Smearing bounds for a quantum plasma of four species

Point charges Z fill space on a rigid background of charge density −3/(4πr_s³), with Coulomb forces, in Hartree units. We bound the ground-state energy per particle, ε, at r_s = 0.05, 0.2, 1.5 and 10.

Species | Fixed share | Z | Mass | Statistics
A | 0.1 | 1 | 1 | Fermi, two flavours
B | 0.2 | 2 | 3 | Fermi, two flavours
C | 0.4 | 4 | 5 | Fermi, four flavours
D | 0.3 | 5 | 8 | Bose

Bounds are rounded outwards (lower ones down, upper ones up), and each species' trial energy is rounded up. Gaps come from the printed numbers.

Following Lieb and Narnhofer, smear each charge over a radius R, with a share Q(y) of it within yR. By Newton's theorem that lowers the repulsion, and with the self-energies Z²α/R added the electrostatic energy is positive. Here α = (1 + ∫₀¹Q²/y² dy)/2. The background costs ZβR²/(2r_s³) more, with β = ∫₀¹y² dQ. The best R = r_s∛(Zα/β) bounds the potential energy by −cZ^(5/3)/r_s, where c = (3/2)∛(α²β).

(a) The density ∝ y³(1 − y²) has Q = 4y⁶ − 3y⁸, so Q²/y² = 16y¹⁰ − 24y¹² + 9y¹⁴. Then 2α = 1 + 16/11 − 24/13 + 3/5 = 864/715, and β = 3 − 12/5 = 3/5. So ∛(α/β) = 1.002 and c ≤ 0.9042.

(b) The density ∝ y(1 + 4y³)(1 − y) has Q = (35/17)y⁴ − (28/17)y⁵ + (80/17)y⁷ − (70/17)y⁸, so Q²/y² = (1225/289)y⁶ − (1960/289)y⁷ + (784/289)y⁸ + (5600/289)y⁹ − (9380/289)y¹⁰ + (3920/289)y¹¹ + (6400/289)y¹² − (11200/289)y¹³ + (4900/289)y¹⁴. Then 2α = 1 + 175/289 − 245/289 + 784/2601 + 560/289 − 9380/3179 + 980/867 + 6400/3757 − 800/289 + 980/867 = 462065/371943, and β = 70/51 − 20/17 + 560/153 − 56/17 = 86/153. So ∛(α/β) = 1.034 and c ≤ 0.9013.

(c) The density ∝ y³(1 + 3y²)(1 − y) has Q = (28/11)y⁶ − (24/11)y⁷ + (63/11)y⁸ − (56/11)y⁹, so Q²/y² = (784/121)y¹⁰ − (1344/121)y¹¹ + (4104/121)y¹² − (560/11)y¹³ + (6657/121)y¹⁴ − (7056/121)y¹⁵ + (3136/121)y¹⁶. Then 2α = 1 + 784/1331 − 112/121 + 4104/1573 − 40/11 + 2219/605 − 441/121 + 3136/2057 = 1741029/1470755, and β = 21/11 − 56/33 + 252/55 − 504/121 = 1141/1815. So ∛(α/β) = 0.9801 and c ≤ 0.9059.

The uniform ball has α = β = 3/5 and c = 9/10, the best of these. Here ⟨Z^(5/3)⟩ = 0.1 + 0.2 × 3.17480 + 0.4 × 10.0794 + 0.3 × 14.6201 = 9.15275, which one radius for all would raise to ∛(⟨Z²⟩²⟨Z⟩) = ∛(14.8² × 3.6) = 9.23865. Ideal Fermi seas bound the kinetic energy by (0.1 × 0.101346 + 0.2 × 0.0536257 + 0.4 × 0.0321754)/r_s² = 0.0337299/r_s². From above, fermions take the best of a Fermi sea, a polarized one and a polarized determinant of Gaussians on a bcc lattice while bosons take a Bogoliubov state or a bcc crystal of Gaussians. The species are either mixed but independent, or apart in neutral domains, and the table has each one's energy per particle.

r_s | 0.05 | 0.2 | 1.5 | 10
ε ≥, uniform balls of one radius | −152.9 | −40.74 | −5.529 | −0.8312
ε ≥, (a) | −152.1 | −40.54 | −5.503 | −0.8273
ε ≥, (b) | −151.5 | −40.41 | −5.485 | −0.8247
ε ≥, (c) | −152.4 | −40.62 | −5.513 | −0.8289
ε ≥, uniform balls with R ∝ ∛Z | −151.3 | −40.35 | −5.477 | −0.8235
A mixed | 37.8 (sea) | 1.84 (sea) | −0.047 (sea) | −0.0192 (crystal)
B mixed | 7.5 (sea) | −2.27 (polarized) | −0.689 (crystal) | −0.1237 (crystal)
C mixed | −58.0 (crystal) | −24.46 (crystal) | −4.107 (crystal) | −0.6608 (crystal)
D mixed | −127.2 (crystal) | −40.35 (crystal) | −6.105 (crystal) | −0.9519 (crystal)
ε ≤, mixed | −56.0 | −22.15 | −3.616 | −0.5765
A apart | 432.9 (sea) | 25.34 (sea) | 0.186 (sea) | −0.0425 (crystal)
B apart | 63.8 (sea) | −1.47 (sea) | −1.231 (crystal) | −0.2456 (crystal)
C apart | −60.6 (polarized) | −30.16 (crystal) | −5.289 (crystal) | −0.8605 (crystal)
D apart | −156.1 (crystal) | −52.22 (crystal) | −8.086 (crystal) | −1.2709 (crystal)
ε ≤, apart | −15.0 | −25.49 | −4.769 | −0.7788
best gap/(0.9⟨Z^(5/3)⟩/r_s) | 58% | 36% | 13% | 5.4%